The Neumann gap of a polyomino of 16 squares

· · A · · ·
· B C D · ·
· E F G H I
J K L M · ·
· N O P · ·

With ∂ψ/∂n = 0 on the boundary of these 16 unit squares, the continuum −∇² has λ₁ = 0. Bound λ₂. Where is its eigenfunction steepest?

Bounds are rounded outwards (lower ones down, upper ones up). Widths come from the printed bounds.

Let m be the mean of ψ on a square. Over adjacent pairs, Σ(m − m′)² ≤ ∫|∇ψ|², and the variance within the squares is at most ∫|∇ψ|²/π². Adding the variances between and within them gives 1/λ₂ ≤ 1/a + 1/π², where a is the gap of the squares' graph Laplacian.

Dropping BE, DG, KL, LM, NO and OP leaves a tree. Join every pair of squares by its path. By Cauchy–Schwarz, 16/a is at most the largest total length of the paths through one link.

link | smaller side | sizes | each side's summed distances to it | total length
FG | GHIMP | 5, 11 | 6, 19 | 5×11 + 11×6 + 5×19 = 216
EF | EJKN | 4, 12 | 5, 21 | 4×12 + 12×5 + 4×21 = 192
CF | ABCD | 4, 12 | 3, 23 | 4×12 + 12×3 + 4×23 = 176
EK | JKN | 3, 13 | 2, 33 | 3×13 + 13×2 + 3×33 = 164
GH | HI | 2, 14 | 1, 33 | 2×14 + 14×1 + 2×33 = 108
GM | MP | 2, 14 | 1, 33 | 2×14 + 14×1 + 2×33 = 108
FL | LO | 2, 14 | 1, 27 | 2×14 + 14×1 + 2×27 = 96
HI | I | 1, 15 | 0, 47 | 15 + 47 = 62
JK | J | 1, 15 | 0, 47 | 15 + 47 = 62
KN | N | 1, 15 | 0, 47 | 15 + 47 = 62
MP | P | 1, 15 | 0, 47 | 15 + 47 = 62
LO | O | 1, 15 | 0, 41 | 15 + 41 = 56
AC | A | 1, 15 | 0, 37 | 15 + 37 = 52
BC | B | 1, 15 | 0, 37 | 15 + 37 = 52
CD | D | 1, 15 | 0, 37 | 15 + 37 = 52

So a ≥ 2/27 and λ₂ ≥ 0.0735. The full Laplacian has the diagonal (1, 2, 4, 2, 3, 4, 4, 2, 1, 1, 4, 4, 3, 2, 3, 2). With 0.3 taken off it, the pivots are 0.700, 1.70, 1.68, 1.11, 1.80, 1.47, 0.518, −0.229, 5.06, 0.700, 1.69, 2.78, 2.88, 0.948, 0.742, 0.057. Only H's is negative, so a > 0.3 and λ₂ ≥ 0.291. From above, try a bilinear ψ with these corner values:

  ·   ·   2   2   ·   ·   ·
  ·  −1   1   3   5   ·   ·
  ·  −3  −1   2   8  18  22
−10  −7  −4   0   6  18  22
−10  −9  −7  −4  −3   ·   ·
  ·  −9  −8  −6  −5   ·   ·

Summed from A to P, ∫|∇ψ|² = (10 + 48 + 52 + 118 + 112 + 112 + 240 + 736 + 96 + 34 + 76 + 148 + 352 + 16 + 52 + 30)/6 = 372, ∫ψ² = (148 + 60 + 82 + 784 + 562 + 76 + 696 + 5992 + 14448 + 2932 + 1678 + 580 + 172 + 2458 + 1432 + 744)/36 = 2737/3 and ∫ψ = 0. Without its mean, ψ gives λ₂ ≤ 0.408. On triangles of diameter h, Crouzeix–Raviart elements with Liu's correction, and conforming linear ones, give these lower and upper bounds:

h | edges | lower | upper | width/upper | time
1 | 107 | 0.327 | 0.406 | 19% | 7 ms
1/2 | 406 | 0.348 | 0.379 | 8.2% | 10 ms
1/4 | 1580 | 0.357 | 0.369 | 3.3% | 40 ms
1/8 | 6232 | 0.3608 | 0.3653 | 1.2% | 0.2 s (also bounding λ₃ to λ₆)

As the last mesh also gives λ₃ ≥ 0.508, the level is simple. An accurate trial state spends these percentages of its kinetic energy in each square, uncertified:

 ·  · <1  ·  ·  ·
 ·  1  3  4  ·  ·
 ·  3  6 18 33  6
 1  3  5 12  ·  ·
 ·  1  2  2  ·  ·

G, H and M take 63% of it, on 19% of the area.